Six pairs in 12 levels of a triaxial oscillator, with repulsive pairing

A grain has 12 twofold levels at ε₁, …, ε₁₂ = 0, 1.6, 1.6, 3.1, 3.9, 5.5, 6.3, 7.1, 7.9, 9.4, 9.4, 11. With b_i† creating a pair in level i and n_i = b_i†b_i = 0 or 1, H = Σ 2ε_i n_i − Σ G_ij b_i†b_j, where G_ij = −1 for all i and j. Bound the lowest energy E of 12 electrons that are all paired (924 states).

After allowing for any numerical error, bounds are rounded outwards (lower ones down, upper ones up). Gaps come from the printed numbers.

The best single filling of six levels gives E ≤ 31.4 + 6 = 37.4. Second-order perturbation theory lowers that by 1²/1.6 + 1²/3.2 + 1²/4.8 + 1²/4.8 + … (36 terms) ≈ 4.123, to 33.277, which the bounds below show to be under E. ⟨H⟩ is linear in the positive matrix P_ij = ⟨b_i†b_j⟩ of trace 6, and a single pair's energies are ≥ 0.40, 3.19, 4.12, 6.68, …, so E ≥ 6·0.40 = 2.40. Yang's cap of 6·7/12 = 7/2 on P's eigenvalues gives E ≥ (7/2)·0.40 + (5/2)·3.19 ≥ 9.37.

Projected BCS gives E ≤ 35.604 and diagonalization gives E ≤ 35.484, a gain of 1.916 on the single filling, and gaps are shares of that. Minimizing ⟨H⟩ under more and more conditions that every state obeys (⪰ 0 marks a Gram matrix) gives lower bounds:
(1) P ⪰ 0, ⟨n_i⟩ ≤ 1 and Σ⟨n_i⟩ = 6 (78 moments, 20 ms): E ≥ 31.399, gap 213%. This optimum has |P(5,6)| = 0.24, above √((1 − ⟨n₅⟩)(1 − ⟨n₆⟩)) = √((1 − 1.00)(1 − 1.00)), which (2) forbids.
(2) Holes, ⟨b_i b_j†⟩ ⪰ 0 (78 moments, 20 ms): E ≥ 35.456, gap 1.5%.
(3) Positive density matrices for all 66 sets of two levels (144 moments, 0.1 s): E ≥ 35.456, no gain to these digits.
(4) ⟨n_i n_j⟩ ⪰ 0 and Σ_j ⟨n_i n_j⟩ = 6⟨n_i⟩ (144 moments, 0.2 s): E ≥ 35.456, no gain to these digits. This optimum violates (5), with the eigenvalue −0.0090 at k = 7.
(5) The 24 matrices ⟨m b_i†b_j + (1 − m) b_j b_i†⟩ ⪰ 0, with m = n_k or 1 − n_k and i, j ≠ k (144 moments, 0.3 s): E ≥ 35.457, gap 1.4%.
(6) Both halves of (5) separately, with Σ_(k≠i,j) ⟨n_k b_i†b_j⟩ = 5 P_ij for i ≠ j (804 moments, 0.7 s): E ≥ 35.468, gap 0.84%.
At (5), dropping (2) gives 35.329, (3) gives 35.456 and (4) gives 35.457.

Some of the moments at some of these optima (uncertified), beside the trial states':
optimum | (1) | (2) | (4) | (6) | projected BCS | diagonalization
⟨n₁⟩ | 1.00 | 0.99 | 0.99 | 0.99 | 0.99 | 0.99
⟨n₃⟩ | 1.00 | 0.99 | 0.99 | 0.99 | 0.99 | 0.99
⟨n₄⟩ | 1.00 | 0.98 | 0.98 | 0.98 | 0.98 | 0.98
⟨n₅⟩ | 1.00 | 0.97 | 0.97 | 0.97 | 0.98 | 0.98
⟨n₆⟩ | 1.00 | 0.93 | 0.93 | 0.93 | 0.96 | 0.92
⟨n₇⟩ | 0.00 | 0.07 | 0.07 | 0.07 | 0.03 | 0.07
⟨n₈⟩ | 0.00 | 0.03 | 0.03 | 0.03 | 0.02 | 0.03
⟨n₉⟩ | 0.00 | 0.02 | 0.02 | 0.02 | 0.02 | 0.02
⟨n₁₀⟩ | 0.00 | 0.01 | 0.01 | 0.01 | 0.01 | 0.01
⟨n₁₂⟩ | 0.00 | 0.01 | 0.01 | 0.01 | 0.01 | 0.01
P(6,1) | −0.17 | 0.02 | 0.02 | 0.02 | 0.02 | 0.02
P(6,5) | −0.24 | 0.04 | 0.04 | 0.04 | 0.03 | 0.04
P(6,7) | 0.00 | −0.22 | −0.22 | −0.21 | −0.10 | −0.22
P(6,8) | 0.00 | −0.11 | −0.11 | −0.12 | −0.09 | −0.11
P(6,12) | 0.00 | −0.04 | −0.04 | −0.04 | −0.05 | −0.04
P's top eigenvalue | 1.29 | 1.20 | 1.20 | 1.19 | 1.16 | 1.18

In all, E is 35.468 to 35.484, with the lower bound from step (6), whose own certificate isn't printed. Other sectors are bounded by separate runs of step (6) and of the trial states. A single electron added to level 7 blocks it and brings ε = 6.3, for an energy of 42.143 to 42.155, while 6 pairs have 35.468 to 35.484 and 7 have 49.082 to 49.098. The first minus the mean of the other two, an odd–even difference, is −0.148 to −0.120, so this odd state lies below the paired states' mean.